A sum of squares for a periodic Anderson model on an infinite chain of corner-sharing squares

The operator cᵢσ removes an electron of spin σ, with nᵢσ = c†ᵢσcᵢσ and nᵢ = nᵢ↑ + nᵢ↓. Summing over both spins, over sites 1, 2 and 3 and over the bonds 1–2, 1–3, 2–4, 3–4, h = −Σ t(c†ᵢσcⱼσ + h.c.) + Σ U nᵢ↑nᵢ↓ + Σ ε nᵢ. The number of particles is free. H is the sum of h over all shifts of the site numbers by multiples of 3. Enclose the ground-state energy per cell, e₀, for
  (a) t = 3 on 1–2 and 1 elsewhere; U = 6 on site 1 and 0 elsewhere; ε = −3 on site 1 and 0 elsewhere
  (b) t = 2 on 1–2, 1–3 and 3 elsewhere; U = 8 on site 1 and 0 elsewhere; ε = −4 on site 1 and 0 elsewhere

Bounds are rounded outwards (lower ones down, upper ones up). Percentages come from the rounded numbers as printed.

(a) The aim is to write the energy as a constant plus squares A†A, whose means cannot be negative. H is unchanged by complex conjugation, ↑ ↔ ↓ and shifts. Average the ground state over the group that these generate, and write ≃ between operators that then have equal means. Then h ≃ −6n₁↑ − 12c†₁↑c₂↑ − 4c†₁↑c₃↑ − 4c†₂↑c₄↑ − 4c†₃↑c₄↑ + 6n₁↑n₁↓. Take
  A₁ = 2c₂↑ + 2c₃↑ − 6c₄↑ + 6c₅↑ + 2c₆↑ − 3n₄↓c₄↑
    A₁†A₁ = 4n₂↑ + 4n₃↑ + 36n₄↑ + 36n₅↑ + 4n₆↑ + 45n₄↑n₄↓ + (4c†₂↑c₃↑ − 12c†₂↑c₄↑ + 12c†₂↑c₅↑ + 4c†₂↑c₆↑ − 12c†₃↑c₄↑ + 12c†₃↑c₅↑ + 4c†₃↑c₆↑ − 36c†₄↑c₅↑ − 12c†₄↑c₆↑ + 12c†₅↑c₆↑ − 6n₄↓c†₂↑c₄↑ − 6n₄↓c†₃↑c₄↑ − 18n₄↓c†₄↑c₅↑ − 6n₄↓c†₄↑c₆↑ + h.c.) ≃ 36n₁↑ + 40n₂↑ + 8n₃↑ − 72c†₁↑c₂↑ − 24c†₁↑c₃↑ + 32c†₂↑c₃↑ − 24c†₂↑c₄↑ + 24c†₂↑c₅↑ + 8c†₂↑c₆↑ − 24c†₃↑c₄↑ + 24c†₃↑c₅↑ + 8c†₃↑c₆↑ + 45n₁↑n₁↓ − 36n₁↑c†₁↓c₂↓ − 12n₁↑c†₁↓c₃↓ − 12n₄↑c†₂↓c₄↓ − 12n₄↑c†₃↓c₄↓
  A₂ = 2c†₂↑ + 2c†₃↑ + 9c†₄↑ + 6c†₅↑ + 2c†₆↑ − 3n₄↓c†₄↑
    A₂†A₂ = 129 − 4n₂↑ − 4n₃↑ − 81n₄↑ − 45n₄↓ − 36n₅↑ − 4n₆↑ + 45n₄↑n₄↓ − (4c†₂↑c₃↑ + 18c†₂↑c₄↑ + 12c†₂↑c₅↑ + 4c†₂↑c₆↑ + 18c†₃↑c₄↑ + 12c†₃↑c₅↑ + 4c†₃↑c₆↑ + 54c†₄↑c₅↑ + 18c†₄↑c₆↑ + 12c†₅↑c₆↑ − 6n₄↓c†₂↑c₄↑ − 6n₄↓c†₃↑c₄↑ − 18n₄↓c†₄↑c₅↑ − 6n₄↓c†₄↑c₆↑ + h.c.) ≃ 129 − 126n₁↑ − 40n₂↑ − 8n₃↑ − 108c†₁↑c₂↑ − 36c†₁↑c₃↑ − 32c†₂↑c₃↑ − 36c†₂↑c₄↑ − 24c†₂↑c₅↑ − 8c†₂↑c₆↑ − 36c†₃↑c₄↑ − 24c†₃↑c₅↑ − 8c†₃↑c₆↑ + 45n₁↑n₁↓ + 36n₁↑c†₁↓c₂↓ + 12n₁↑c†₁↓c₃↓ + 12n₄↑c†₂↓c₄↓ + 12n₄↑c†₃↓c₄↓
Let W = A₁†A₁ + A₂†A₂, and compare it with the energy term by term:
operator | coefficient in W | in 15h
c†₁↑c₂↑ | −72 − 108 = −180 | −180
c†₁↑c₃↑ | −24 − 36 = −60 | −60
c†₂↑c₄↑ | −24 − 36 = −60 | −60
c†₃↑c₄↑ | −24 − 36 = −60 | −60
n₁↑n₁↓ | 45 + 45 = 90 | 90
n₁↑ | 36 − 126 = −90 | −90
n₂↑ | 40 − 40 = 0 | 0
c†₂↑c₃↑ | 32 − 32 = 0 | 0
c†₂↑c₅↑ | 24 − 24 = 0 | 0
c†₂↑c₆↑ | 8 − 8 = 0 | 0
n₄↑c†₂↓c₄↓ | −12 + 12 = 0 | 0
n₃↑ | 8 − 8 = 0 | 0
c†₃↑c₅↑ | 24 − 24 = 0 | 0
c†₃↑c₆↑ | 8 − 8 = 0 | 0
n₄↑c†₃↓c₄↓ | −12 + 12 = 0 | 0
n₁↑c†₁↓c₂↓ | −36 + 36 = 0 | 0
n₁↑c†₁↓c₃↓ | −12 + 12 = 0 | 0
1 | 129 | 0
So 15h ≃ W − 129. As ⟨W⟩ ≥ 0, e₀ ≥ −43/5 = −8.6.

For an upper bound, take the state (unnormalized; a ket lists its sites' occupations 0, ↑, ↓ or 2, and its own creation operators stand in the order of those sites, ↑ before ↓), repeated every three sites:
  2|2↑0⟩ − 5|20↑⟩ − 2|↑20⟩ − |↑↑↓⟩ − 6|↑↓↑⟩ + 2|↑02⟩ + 7|↓↑↑⟩ − 5|02↑⟩ + 2|0↑2⟩ on sites 1, 2 and 3, with ⟨c†₁↑c₂↑⟩ = ⟨c†₁↓c₂↓⟩ = 69/152, ⟨c†₁↑c₃↑⟩ = ⟨c†₁↓c₃↓⟩ = 13/76, ⟨n₁↑n₁↓⟩ = 29/152, ⟨n₁↑⟩ = 37/76, ⟨n₁↓⟩ = 39/76
The blocks are created one after another. Between two of them, hopping has mean 0, and densities are independent. This gives −12·(69/152) − 4·(13/76) = −233/38 from the hopping, 6·(29/152) = 87/76 from the interaction and −3·(37/76) − 3·(39/76) = −3 from the site terms. So ⟨h⟩ = −607/76 ≤ −7.9868.

Hence −8.6 ≤ e₀ ≤ −7.9868, a gap of 10% of the energy that the trial state gains by hopping (6.132). A ring of 6 sites gives −8.151 (uncertified).

(b) Average as before. Then h ≃ −8n₁↑ − 8c†₁↑c₂↑ − 8c†₁↑c₃↑ − 12c†₂↑c₄↑ − 12c†₃↑c₄↑ + 8n₁↑n₁↓. Take
  A₁ = 3c₂↑ + 3c₃↑ − 4c₄↑ + 2c₅↑ + 2c₆↑ − 2n₄↓c₄↑
    A₁†A₁ = 9n₂↑ + 9n₃↑ + 16n₄↑ + 4n₅↑ + 4n₆↑ + 20n₄↑n₄↓ + (9c†₂↑c₃↑ − 12c†₂↑c₄↑ + 6c†₂↑c₅↑ + 6c†₂↑c₆↑ − 12c†₃↑c₄↑ + 6c†₃↑c₅↑ + 6c†₃↑c₆↑ − 8c†₄↑c₅↑ − 8c†₄↑c₆↑ + 4c†₅↑c₆↑ − 6n₄↓c†₂↑c₄↑ − 6n₄↓c†₃↑c₄↑ − 4n₄↓c†₄↑c₅↑ − 4n₄↓c†₄↑c₆↑ + h.c.) ≃ 16n₁↑ + 13n₂↑ + 13n₃↑ − 16c†₁↑c₂↑ − 16c†₁↑c₃↑ + 26c†₂↑c₃↑ − 24c†₂↑c₄↑ + 12c†₂↑c₅↑ + 12c†₂↑c₆↑ − 24c†₃↑c₄↑ + 12c†₃↑c₅↑ + 12c†₃↑c₆↑ + 20n₁↑n₁↓ − 8n₁↑c†₁↓c₂↓ − 8n₁↑c†₁↓c₃↓ − 12n₄↑c†₂↓c₄↓ − 12n₄↑c†₃↓c₄↓
  A₂ = 3c†₂↑ + 3c†₃↑ + 6c†₄↑ + 2c†₅↑ + 2c†₆↑ − 2n₄↓c†₄↑
    A₂†A₂ = 62 − 9n₂↑ − 9n₃↑ − 36n₄↑ − 20n₄↓ − 4n₅↑ − 4n₆↑ + 20n₄↑n₄↓ − (9c†₂↑c₃↑ + 18c†₂↑c₄↑ + 6c†₂↑c₅↑ + 6c†₂↑c₆↑ + 18c†₃↑c₄↑ + 6c†₃↑c₅↑ + 6c†₃↑c₆↑ + 12c†₄↑c₅↑ + 12c†₄↑c₆↑ + 4c†₅↑c₆↑ − 6n₄↓c†₂↑c₄↑ − 6n₄↓c†₃↑c₄↑ − 4n₄↓c†₄↑c₅↑ − 4n₄↓c†₄↑c₆↑ + h.c.) ≃ 62 − 56n₁↑ − 13n₂↑ − 13n₃↑ − 24c†₁↑c₂↑ − 24c†₁↑c₃↑ − 26c†₂↑c₃↑ − 36c†₂↑c₄↑ − 12c†₂↑c₅↑ − 12c†₂↑c₆↑ − 36c†₃↑c₄↑ − 12c†₃↑c₅↑ − 12c†₃↑c₆↑ + 20n₁↑n₁↓ + 8n₁↑c†₁↓c₂↓ + 8n₁↑c†₁↓c₃↓ + 12n₄↑c†₂↓c₄↓ + 12n₄↑c†₃↓c₄↓
Let W = A₁†A₁ + A₂†A₂:
operator | in W | in 5h
c†₁↑c₂↑ | −16 − 24 = −40 | −40
c†₁↑c₃↑ | −16 − 24 = −40 | −40
c†₂↑c₄↑ | −24 − 36 = −60 | −60
c†₃↑c₄↑ | −24 − 36 = −60 | −60
n₁↑n₁↓ | 20 + 20 = 40 | 40
n₁↑ | 16 − 56 = −40 | −40
n₂↑ | 13 − 13 = 0 | 0
c†₂↑c₃↑ | 26 − 26 = 0 | 0
c†₂↑c₅↑ | 12 − 12 = 0 | 0
c†₂↑c₆↑ | 12 − 12 = 0 | 0
n₄↑c†₂↓c₄↓ | −12 + 12 = 0 | 0
n₃↑ | 13 − 13 = 0 | 0
c†₃↑c₅↑ | 12 − 12 = 0 | 0
c†₃↑c₆↑ | 12 − 12 = 0 | 0
n₄↑c†₃↓c₄↓ | −12 + 12 = 0 | 0
n₁↑c†₁↓c₂↓ | −8 + 8 = 0 | 0
n₁↑c†₁↓c₃↓ | −8 + 8 = 0 | 0
1 | 62 | 0
So 5h ≃ W − 62. Thus e₀ ≥ −62/5 = −12.4.

For an upper bound, take the state, repeated every three sites:
  3|200⟩ + 3|↑↓0⟩ + 5|↑0↓⟩ − 3|↓↑0⟩ − 5|↓0↑⟩ + 3|020⟩ + 5|0↑↓⟩ − 5|0↓↑⟩ + 6|002⟩ on sites 2, 3 and 4, with ⟨c†₂↑c₄↑⟩ = ⟨c†₂↓c₄↓⟩ = ⟨c†₃↑c₄↑⟩ = ⟨c†₃↓c₄↓⟩ = 15/43, ⟨n₄↑n₄↓⟩ = 9/43, ⟨n₄↑⟩ = ⟨n₄↓⟩ = 1/2
This gives −24·(15/43) = −360/43 from the hopping, 8·(9/43) = 72/43 from the interaction and −8·(1/2) = −4 from the site terms. So ⟨h⟩ = −460/43 ≤ −10.6976.

Hence −12.4 ≤ e₀ ≤ −10.6976, a gap of 20% of the energy that the trial state gains by hopping (8.372). A ring of 6 sites gives −10.760.